A Delsarte–Yudin test of the axes through a regular simplex with 15 vertices as a ground state of 1/(r² + 2) on ℝP¹³

N = 15 undirected axes in ℝ¹⁴ act as classical particles. Two at an angle θ have the distance r = sin θ. The energy E sums 1/(r² + 2) over all 105 pairs, and E₀ is its minimum. The candidate is the axes through the vectors in ℝ¹⁵ with 1 entry 14 and 14 entries −1, normalized, in the hyperplane of zero sum.

Bounds are rounded outwards (lower ones down, upper ones up).

Each has squared length 210. Moving j of the positive entries, in C(1, j) C(14, j) ways, lowers the dot product by 225j, so the inner product of the unit vectors is 1 − (15/14)j. For axes these inner products are squared.

With t = cos²θ, a pair has f(t) = 1/(3 − t). The zonal polynomials of ℝP¹³ are P₁ = (14t − 1)/13, P₂ = (96t² − 32t + 1)/65, P₃ = (528t³ − 360t² + 54t − 1)/221, … Decimals are calculated from unrounded values, and then rounded.
t | partners n | f | P₁ | P₂ | P₃
1/196 | 14 | 196/587 | −1/14 | 31/2401 | −0.0033203
So E/N = ½ Σ n f = 1372/587. The candidate's structure factors S_k = 1 + Σ n P_k are S₁ = 0, S₂ = 405/343, S₃ = 544875/571438, so it's a 1-design. Any configuration's S_k are sums of squares, and for h = Σ c_k P_k,
2E/N = 15c₀ − h(1) + Σ n (f − h) + Σ_(k≥1) c_k S_k.
A bound needs h ≤ f and c₁, c₂, … ≥ 0.

Equality needs h to touch f at the candidate's value of t, tangentially. That takes degree 1, which the design's strength covers. At t = 1/196, f = 196/587 and f′ = 38416/344569, so the tangent is h = 117600/344569 + (35672/344569) P₁. The slack f − h = (38416/344569)(t − 1/196)²/(3 − t) is nonnegative on [0, 1).

Hence E₀/N ≥ (15c₀ − h(1))/2 = (15 × 117600/344569 − 153272/344569)/2. Both slack sums vanish exactly on the candidate, so it is a ground state, and 2.3373083 ≤ E₀/N ≤ 2.3373084. Newton's products have no negative coefficient on P₁, P₂, …, so the proof works for every f with nonnegative derivatives: the candidate is universally optimal in Cohn and Kumar's sense.